The minimal polynomial of six Pauli strings on two qubits

Each site has a spin ½ with Pauli matrices X, Y, Z, and a string is a product of these. Without writing a matrix, find the lowest eigenvalue E₀ of
  (a) H = X₁ − X₂ + Z₂ + X₁X₂ − 2X₁Z₂ + 2Z₁Y₂
  (b) H = −X₁ + 3X₂ − 4Z₂ − 4X₁X₂ + 2X₁Z₂ + 4Z₁Y₂
  (c) H = X₁ + 2X₂ + 3Z₂ − 3X₁X₂ − X₁Z₂ + 2Z₁Y₂

Bounds are rounded outwards (lower ones down, upper ones up). Percentages come from the rounded numbers as printed, and are rounded up.

(a) In H², only commuting pairs leave cross terms:
  2(X₁)(−X₂) = −2X₁X₂
  2(X₁)(Z₂) = 2X₁Z₂
  2(X₁)(X₁X₂) = 2X₂
  2(X₁)(−2X₁Z₂) = −4Z₂
  2(−X₂)(X₁X₂) = −2X₁
  2(Z₂)(−2X₁Z₂) = −4X₁
  2(X₁X₂)(2Z₁Y₂) = 4Y₁Z₂
  2(−2X₁Z₂)(2Z₁Y₂) = 8Y₁X₂
Multiplying on,
  H² = 12 − 2X₁X₂ + 2X₁Z₂ + 2X₂ − 4Z₂ − 6X₁ + 4Y₁Z₂ + 8Y₁X₂
  H³ = −18 + 26X₁ − 20X₂ + 26Z₂ + 28X₁X₂ − 50X₁Z₂ + 44Z₁Y₂ − 4Y₁Z₂ − 4Y₁X₂ − 4Y₁
  H⁴ = 288 − 72X₁X₂ + 96X₁Z₂ + 72X₂ − 120Z₂ − 168X₁ + 96Y₁Z₂ + 192Y₁X₂ − 48Z₁Y₂

Try H⁴ = a + bH + cH² + dH³. Four of the coefficients require
  Y₁: −4d = 0
  Z₁Y₂: 2b + 44d = −48
  Y₁Z₂: 4c − 4d = 96
  constant: a + 12c − 18d = 288
The only solution is a = 0, b = −24, c = 24, d = 0, and it fits every string. No lower degree works, so the eigenvalues are exactly the roots of x⁴ − 24x² + 24x = x(x³ − 24x + 24). At x = −5.34 − u, x³ − 24x + 24 is −(u³ + 16.02u² + 61.5468u + 0.113…), which has no zero for u ≥ 0, and at x = −5.33 it has the other sign, about 0.50. The factor x vanishes at 0. So the lowest root lies between −5.34 and −5.33.

For comparison, take the state (unnormalized, with Z = 1 on ↑):
  (1 + 2i)|↑↑⟩ + 5|↑↓⟩ + (−2 + 2i)|↓↑⟩ + (−5 − i)|↓↓⟩ on sites 1 and 2, with ⟨X₁⟩ = −23/32, ⟨X₂⟩ = 13/32, ⟨Z₂⟩ = −19/32, ⟨X₁X₂⟩ = −17/32, ⟨X₁Z₂⟩ = 27/32, ⟨Z₁Y₂⟩ = −11/16
This gives ⟨H⟩ = −23/32 − 13/32 − 19/32 − 17/32 − 2·(27/32) + 2·(−11/16) = −85/16 = −5.3125. So −5.34 ≤ E₀ ≤ −5.33, and that state misses at most 0.52% of E₀.

(b) The cross terms are
  2(−X₁)(3X₂) = −6X₁X₂
  2(−X₁)(−4Z₂) = 8X₁Z₂
  2(−X₁)(−4X₁X₂) = 8X₂
  2(−X₁)(2X₁Z₂) = −4Z₂
  2(3X₂)(−4X₁X₂) = −24X₁
  2(−4Z₂)(2X₁Z₂) = −16X₁
  2(−4X₁X₂)(4Z₁Y₂) = −32Y₁Z₂
  2(2X₁Z₂)(4Z₁Y₂) = −16Y₁X₂
Multiplying on,
  H² = 62 − 6X₁X₂ + 8X₁Z₂ + 8X₂ − 4Z₂ − 40X₁ − 32Y₁Z₂ − 16Y₁X₂
  H³ = 120 − 152X₁ + 352X₂ − 336Z₂ − 504X₁X₂ + 352X₁Z₂ + 408Z₁Y₂ − 24Y₁Z₂ − 32Y₁X₂ + 80Y₁
  H⁴ = 6904 − 1384X₁X₂ + 1312X₁Z₂ + 1472X₂ − 1136Z₂ − 5120X₁ − 3968Y₁Z₂ − 1984Y₁X₂ + 640Z₁Y₂

Try H⁴ = a + bH + cH² + dH³. Four of the coefficients require
  Y₁: 80d = 0
  Z₁Y₂: 4b + 408d = 640
  Y₁Z₂: −32c − 24d = −3968
  constant: a + 62c + 120d = 6904
The only solution is a = −784, b = 160, c = 124, d = 0, which fits every string and gives x⁴ − 124x² − 160x + 784. At x = −10.01 − u, it is u⁴ + 40.04u³ + 477.2006u² + 1689.53…u + 0.847…, and at x = −10 it is −16. So the lowest root lies between −10.01 and −10.

For comparison, take the state:
  4|↑↑⟩ + (−1 − 2i)|↑↓⟩ + (−3 − 2i)|↓↑⟩ + (2 − i)|↓↓⟩ on sites 1 and 2, with ⟨X₁⟩ = ⟨X₁Z₂⟩ = −8/13, ⟨X₂⟩ = −16/39, ⟨Z₂⟩ = 19/39, ⟨X₁X₂⟩ = 10/13, ⟨Z₁Y₂⟩ = −10/13
This gives ⟨H⟩ = 8/13 + 3·(−16/39) − 4·(19/39) − 4·(10/13) + 2·(−8/13) + 4·(−10/13) = −388/39 ≤ −9.9487. So −10.01 ≤ E₀ ≤ −10, and that state misses at most 0.62% of E₀.

(c) The cross terms are
  2(X₁)(2X₂) = 4X₁X₂
  2(X₁)(3Z₂) = 6X₁Z₂
  2(X₁)(−3X₁X₂) = −6X₂
  2(X₁)(−X₁Z₂) = −2Z₂
  2(2X₂)(−3X₁X₂) = −12X₁
  2(3Z₂)(−X₁Z₂) = −6X₁
  2(−3X₁X₂)(2Z₁Y₂) = −12Y₁Z₂
  2(−X₁Z₂)(2Z₁Y₂) = 4Y₁X₂
Multiplying on,
  H² = 28 + 4X₁X₂ + 6X₁Z₂ − 6X₂ − 2Z₂ − 18X₁ − 12Y₁Z₂ + 4Y₁X₂
  H³ = −54 + 74X₁ + 114X₂ + 108Z₂ − 150X₁X₂ − 92X₁Z₂ + 96Z₁Y₂ + 8Y₁Z₂ − 12Y₁X₂ − 28Y₁
  H⁴ = 1360 + 440X₁X₂ + 408X₁Z₂ − 480X₂ − 328Z₂ − 1080X₁ − 672Y₁Z₂ + 224Y₁X₂ − 144Z₁Y₂

Try H⁴ = a + bH + cH² + dH³. Four of the coefficients require
  Y₁: −28d = 0
  Z₁Y₂: 2b + 96d = −144
  Y₁Z₂: −12c + 8d = −672
  constant: a + 28c − 54d = 1360
The only solution is a = −208, b = −72, c = 56, d = 0, which fits every string and gives x⁴ − 56x² + 72x + 208. At x = −7.87 − u, it is u⁴ + 31.48u³ + 315.6214u² + 996.33…u + 9.07…, and at x = −7.86 it is about −0.86. So the lowest root lies between −7.87 and −7.86.

For comparison, take the state:
  (4 − i)|↑↑⟩ + (−7 − 2i)|↑↓⟩ + (−3 − 2i)|↓↑⟩ + 7|↓↓⟩ on sites 1 and 2, with ⟨X₁⟩ = −59/66, ⟨X₂⟩ = −47/66, ⟨Z₂⟩ = −6/11, ⟨X₁X₂⟩ = 53/66, ⟨X₁Z₂⟩ = 13/22, ⟨Z₁Y₂⟩ = −29/66
This gives ⟨H⟩ = −59/66 + 2·(−47/66) + 3·(−6/11) − 3·(53/66) − 13/22 + 2·(−29/66) = −47/6 ≤ −7.8333. So −7.87 ≤ E₀ ≤ −7.86, and that state misses at most 0.47% of E₀.